Building the Kantorovich potential of five electrons on 9 sites of a triangular lattice

A finite lattice model has five electrons, at most one per site. Along two unit vectors at 60°, the sites are A (2,0), B (3,0), C (4,0), D (2,1), E (1,2), F (2,2), G (0,3), H (1,3), J (2,3):

   A B C
    D
   E F
  G H J

The softened Coulomb pair energy 500/√(r² + 4) is rounded to w = 224, 189, 177, 151, 139, 121 at squared distances r² = 1, 3, 4, 7, 9, 13. The mean occupations are ρ = A 0.4, B 0.35, C 0.25, D 0.7, E 0.95, F 0.65, G 0.65, H 0.65, J 0.4. A plan is a mixture of configurations (lists of occupied sites) with these means, and V is the least mean repulsion of any plan. No quantum state with these occupations has less.

The pair energies are
    B   C   D   E   F   G   H   J
A 224 177 224 189 177 151 151 139
B     224 224 177 189 139 151 151
C         189 151 177 121 139 151
D             224 224 177 189 177
E                 224 224 224 189
F                     189 224 224
G                         224 177
H                             224

Given any potential u on the sites, call a configuration's repulsion minus its sum of u its net energy. If c is the lowest of the 126 net energies, averaging gives V ≥ c + Σ u_i ρ_i. Start from the Hartree potential Σ_{j≠i} w_ij ρ_j, rounded: u = A 826, B 842, C 769, D 882, E 845, F 909, G 815, H 874, J 856. The lowest is ACFGJ, with c = 1683 − 826 − 769 − 909 − 815 − 856 = −2492, so V ≥ −2492 + 4268.6 = 1776.6.

If every lowest configuration has at most k electrons in a set S, but ρ(S) > k, raising u on S by δ gains δ(ρ(S) − k), until a fuller configuration ties. Each step scans many sets for an S with a large gain. It lists the configurations that are lowest, then one that ties with them soonest and its present net energy. A site written twice counts double, and is raised by 2δ.
1. S = DEF has ρ = 2.3 but gets 1 from ACFGJ. BDFGJ has 2 there, at 1871 − 842 − 882 − 909 − 815 − 856 = −2433, so δ = 59. Now u = (826, 842, 769, 941, 904, 968, 815, 874, 856), c = −2551, V ≥ 1853.3.
2. S = DEH has ρ = 2.3 but gets at most 1 from ACFGJ, BDFGJ. CDEFH has 3 there, at 1965 − 769 − 941 − 904 − 968 − 874 = −2491, so δ = 60/2 = 30. Now u = (826, 842, 769, 971, 934, 968, 815, 904, 856), c = −2581, V ≥ 1892.3.
3. S = EFGHJ has ρ = 3.3 but gets 3 from BDFGJ, CDEFH. BEFGJ has 4 there, at 1883 − 842 − 934 − 968 − 815 − 856 = −2532, so δ = 49. Now u = (826, 842, 769, 971, 983, 1017, 864, 953, 905), c = −2728, V ≥ 1907.
4. S = EGH has ρ = 2.25 but gets at most 2 from BDFGJ, BEFGJ, CDEFH. BEFGH has 3 there, at 1965 − 842 − 983 − 1017 − 864 − 953 = −2694, so δ = 34. Now u = (826, 842, 769, 971, 1017, 1017, 898, 987, 905), c = −2796, V ≥ 1915.5.
5. S = ADEG has ρ = 2.7 but gets 2 from BEFGH, BEFGJ, CDEFH. AEFGJ has 3 there, at 1883 − 826 − 1017 − 1017 − 898 − 905 = −2780, so δ = 16. Now u = (842, 842, 769, 987, 1033, 1017, 914, 987, 905), c = −2828, V ≥ 1926.7.
6. S = ABD has ρ = 1.45 but gets 1 from AEFGJ, BEFGH, BEFGJ, CDEFH, CDEGH, CDEGJ. ADEHJ has 2 there, at 1930 − 842 − 987 − 1033 − 987 − 905 = −2824, so δ = 4. Now u = (846, 846, 769, 991, 1033, 1017, 914, 987, 905), c = −2832, V ≥ 1928.5.
7. S = ABDF has ρ = 2.1 but gets at most 2 from ADEHJ, AEFGJ, BDEHJ, BEFGH, BEFGJ, CDEFH, CDEGH, CDEGJ. ADFGH has 3 there, at 1930 − 846 − 991 − 1017 − 914 − 987 = −2825, so δ = 7. Now u = (853, 853, 769, 998, 1033, 1024, 914, 987, 905), c = −2846, V ≥ 1929.2.
8. S = ABCDEG has ρ = 3.3 but gets 3 from ADEHJ, ADFGH, AEFGJ, BDEHJ, BDFGH, BEFGH, BEFGJ, CDEFH. BDEGJ has 4 there, at 1859 − 853 − 998 − 1033 − 914 − 905 = −2844, so δ = 2. Now u = (855, 855, 771, 1000, 1035, 1024, 916, 987, 905), c = −2852, V ≥ 1929.8.
9. S = ABDEF has ρ = 3.05 but gets 3 from ADEHJ, ADFGH, AEFGJ, BDEGJ, BDEHJ, BDFGH, BEFGH, BEFGJ, CDEFH. ADEFH has 4 there, at 2050 − 855 − 1000 − 1035 − 1024 − 987 = −2851, so δ = 1. Now u = (856, 856, 771, 1001, 1036, 1025, 916, 987, 905), c = −2855, V ≥ 1929.85.
10. S = ACDEEGGH has ρ = 5.2 but gets at most 5 from ADEFH, ADEHJ, ADFGH, AEFGJ, BDEFH, BDEGJ, BDEHJ, BDFGH, BEFGH, BEFGJ, CDEFH. CDEGH has 7 there, at 1862 − 771 − 1001 − 1036 − 916 − 987 = −2849, so δ = 6/2 = 3. Now u = (859, 856, 774, 1004, 1042, 1025, 922, 990, 905), c = −2870, V ≥ 1930.45.

The lowest configurations can now be mixed into ρ, and such a plan attains the bound:
probability | configuration | repulsion | sum of u
0.2 | BDEGJ | 224 + 177 + 139 + 151 + 224 + 177 + 177 + 224 + 189 + 177 = 1859 | 4729
0.15 | ADEFH | 224 + 189 + 177 + 151 + 224 + 224 + 189 + 224 + 224 + 224 = 2050 | 4920
0.15 | AEFGJ | 189 + 177 + 151 + 139 + 224 + 224 + 189 + 189 + 224 + 177 = 1883 | 4753
0.15 | BEFGH | 177 + 189 + 139 + 151 + 224 + 224 + 224 + 189 + 224 + 224 = 1965 | 4835
0.15 | CDEFH | 189 + 151 + 177 + 139 + 224 + 224 + 189 + 224 + 224 + 224 = 1965 | 4835
0.1 | CDEGH | 189 + 151 + 121 + 139 + 224 + 177 + 189 + 224 + 224 + 224 = 1862 | 4732
0.05 | ADEHJ | 224 + 189 + 151 + 139 + 224 + 189 + 177 + 224 + 189 + 224 = 1930 | 4800
0.05 | ADFGH | 224 + 177 + 151 + 151 + 224 + 177 + 189 + 189 + 224 + 224 = 1930 | 4800
Hence V = 0.2·1859 + 0.15·2050 + 0.15·1883 + 0.15·1965 + 0.15·1965 + 0.1·1862 + 0.05·1930 + 0.05·1930 = 1930.45, which is 203.81 below the mean field, Σ_{i<j} w_ij ρ_i ρ_j ≈ 2134.26. Relative to that 203.81, the gap was 75% initially, 19% after step 2, 1.8% after step 5, 0.32% after step 8 and 0.29% after step 9.

An error in the potential leaves the bound valid, at this price:
change | a lowest configuration | change in c | change in Σ u_i ρ_i | loss
u_E + 5 | ADEFH | −5 | 4.75 | 0.25
u_E − 5 | ADFGH | 0 | −4.75 | 4.75
u_F + 5 | ADEFH | −5 | 3.25 | 1.75
u_F − 5 | ADEHJ | 0 | −3.25 | 3.25
u_H + 5 | ADEFH | −5 | 3.25 | 1.75
u_H − 5 | AEFGJ | 0 | −3.25 | 3.25
u_J + 5 | ADEHJ | −5 | 2 | 3
u_J − 5 | ADEFH | 0 | −2 | 2